Two qubits, and two modes with transverse coupling

With Pauli matrices X, Y, Z and untruncated oscillators a and b, in units of a's quantum,
H = 0.5(Z₁ + Z₂) + a†a + b†b + 0.5(X₁ + X₂)(a + a†) + (0.6X₁ + 0.3X₂)(b + b†).
Bound the ground energy E from below, by sums of squares and by constraints on the ground state's moments.

Bounds are rounded outwards (lower ones down, upper ones up). Gaps and percentages come from the printed numbers, unless stated otherwise.

H is real and commutes with Z₁Z₂(−1)^(a†a + b†b). A Ritz state with up to 16 quanta gives E ≤ −1.99172, which is S ≈ 0.992 below the uncoupled level at −1.000. Dropping the squares A†A with A = 0.5(X₁ + X₂) + a and A†A with A = 0.6X₁ + 0.3X₂ + b leaves −0.95 + 0.5(Z₁ + Z₂) − 0.86X₁X₂, so E ≥ −2.2690, a gap of 0.28 S.

Any other squares A†A may be dropped too, if what remains acts on the qubits alone. Letting A combine a, a†, b, b† and qubit operators of the same symmetry gives −2.0517, closing 78% of that gap. Further terms in A, the best pair first, with the runners-up in brackets:
X₁X₂a and X₁X₂a†: −2.0304, 86% closed (in their place, the pair with Z₁Z₂a would reach about −2.0327 and that with Z₁Z₂b −2.0330).
X₁X₂b and X₁X₂b†: −1.9996, 97% closed (in their place, the pair with Z₁b would reach about −2.0146 and that with iY₁X₂b −2.0156).
Z₂b and Z₂b†: −1.9964, 98% closed (in their place, the pair with iX₁Y₂b would reach about −1.9964 and that with Y₁Y₂a −1.9987).

Pruned and rounded, such a certificate is H = R + Σ Qᵢⱼvᵢ†vⱼ, with Q positive semidefinite and given by its lower triangle:
v = (X₁, iY₁, X₂, iY₂, X₁Z₂, Z₁X₂, a, a†, b, b†),
Q = [0.689; −0.252, 0.234; 0.378, −0.032, 0.446; −0.056, −0.026, −0.25, 0.28; −0.036, 0.024, 0.116, −0.189, 0.142; 0.09, −0.153, −0.038, 0.027, −0.01, 0.116; 0.447, −0.053, 0.446, −0.066, −0.048, −0.038, 0.966; 0.053, −0.053, 0.054, −0.066, 0.048, 0.038, 0, 0.034; 0.542, −0.063, 0.265, −0.04, −0.03, −0.044, −0.029, 0, 0.972; 0.058, −0.063, 0.035, −0.04, 0.03, 0.044, 0, 0.029, 0, 0.028].
Expanding reproduces H's terms with oscillators, for example:
X₁a: 0.447 + 0.053 = 0.5
X₂a: 0.446 + 0.054 = 0.5
X₁b: 0.542 + 0.058 = 0.6
X₂b: 0.265 + 0.035 = 0.3
a†a: 0.966 + 0.034 = 1
b†b: 0.972 + 0.028 = 1
iY₁a: 0.053 − 0.053 = 0
iY₂a: 0.066 − 0.066 = 0
iY₁b: 0.063 − 0.063 = 0
iY₂b: 0.04 − 0.04 = 0
What remains is R = −1.969 + 0.072(Z₁ + Z₂) − 0.072(X₁X₂ − Y₁Y₂) + 0.102Z₁Z₂, whose lowest eigenvalue gives E ≥ −2.071. This short version closes 71% of the first gap.

Allowing every A that is linear in the oscillators is the same as minimizing ⟨H⟩ over moments of degree 2 with all ⟨A†A⟩ ≥ 0, and gives −1.9953. An eigenstate also has ⟨[H, O]⟩ = 0, which that optimum violates. Of the most violated cases, these four gain most, with shares from unrounded bounds:
[H, X₁Z₂a] = −0.5Z₂ − 0.5iX₁Y₂ − X₁Z₂a + iY₁Z₂a − i(X₁Y₂a² + X₁Y₂a†a) − 0.6i(X₁Y₂ab + X₁Y₂b†a) has the mean −0.081. Imposed alone, it closes 14% of what is left.
[H, X₁Z₂b] = −0.6Z₂ − 0.3iX₁Y₂ − X₁Z₂b + iY₁Z₂b − i(X₁Y₂ab + X₁Y₂a†b) − 0.6i(X₁Y₂b² + X₁Y₂b†b) has the mean −0.077. Imposed alone, it closes 14% of what is left.
[H, Z₁X₂b] = −0.3Z₁ − 0.6iY₁X₂ − Z₁X₂b + iZ₁Y₂b − i(Y₁X₂ab + Y₁X₂a†b) − 1.2i(Y₁X₂b² + Y₁X₂b†b) has the mean −0.079. Imposed alone, it closes 11% of what is left.
[H, Z₁X₂a] = −0.5Z₁ − 0.5iY₁X₂ − Z₁X₂a + iZ₁Y₂a − i(Y₁X₂a² + Y₁X₂a†a) − 1.2i(Y₁X₂ab + Y₁X₂b†a) has the mean −0.082. Imposed alone, it closes 11% of what is left.
A ground state has ⟨O†[H, O]⟩ ≥ 0 as well, since O cannot lower its energy. The cases that limit the fourth moments are
O = a²: ⟨X₁a†²a + X₂a†²a + 2a†²a²⟩ ≤ 0.
O = ab: ⟨0.6X₁a†b†a + 0.3X₂a†b†a + 0.5(X₁a†b†b + X₂a†b†b) + 2a†b†ab⟩ ≤ 0.
O = b²: ⟨1.2X₁b†²b + 0.6X₂b†²b + 2b†²b²⟩ ≤ 0.

In the table O runs over the products whose commutator fits the degree, and ⟨Oᵢ†[H, Oⱼ]⟩ is a positive matrix. A row keeps the bound from a subset of its constraints if that came out higher.
constraints | moments | lower bound | gap/S | time
degree 2: squares | 65 | −1.9953 | 0.0036 | 20 ms
and [H, O] | 65 | −1.99217 | 4.5e-4 | 30 ms
and O†[H, O] | 65 | −1.99214 | 4.2e-4 | 80 ms
degree 4: squares alone | 291 | −1.9953 | 0.0036 | 0.4 s
and O†[H, O] for O = a², ab, b² | 291 | −1.9941 | 0.0024 | 0.3 s
and [H, O] | 291 | −1.99189 | 1.7e-4 | 0.4 s
and O†[H, O] | 291 | −1.99189* | 1.7e-4 | 2 s
*Proved, but the solver was too inaccurate to tell whether these constraints give more.
Squares of degree 4 alone gain nothing, as their quartic terms cannot cancel. The solver's residuals are bounded with the ground state's ‖aᵏψ‖ ≤ 1 and ‖bᵏψ‖ ≤ 0.9ᵏ, which follow from taking those powers for O. Maximizing ⟨H⟩ under the last row's constraints gives E ≤ −1.9902 with no trial state.

With ⟨H⟩ held below the Ritz bound, the sixth row encloses these moments of the equal mixture of ground states:
moment | first row's optimum (uncertified) | proved
⟨Z₁⟩ | −0.331 | [−0.334, −0.328]
⟨Z₂⟩ | −0.407 | [−0.411, −0.405]
⟨X₁a⟩ | −0.874 | [−0.863, −0.857]
⟨X₂a⟩ | −0.855 | [−0.847, −0.841]
⟨X₁b⟩ | −0.796 | [−0.786, −0.781]
⟨X₂b⟩ | −0.766 | [−0.757, −0.752]
⟨a²⟩ | 0.865 | [0.849, 0.855]
⟨a†a⟩ | 0.834 | [0.807, 0.815]
⟨b†b⟩ | 0.684 | [0.660, 0.667]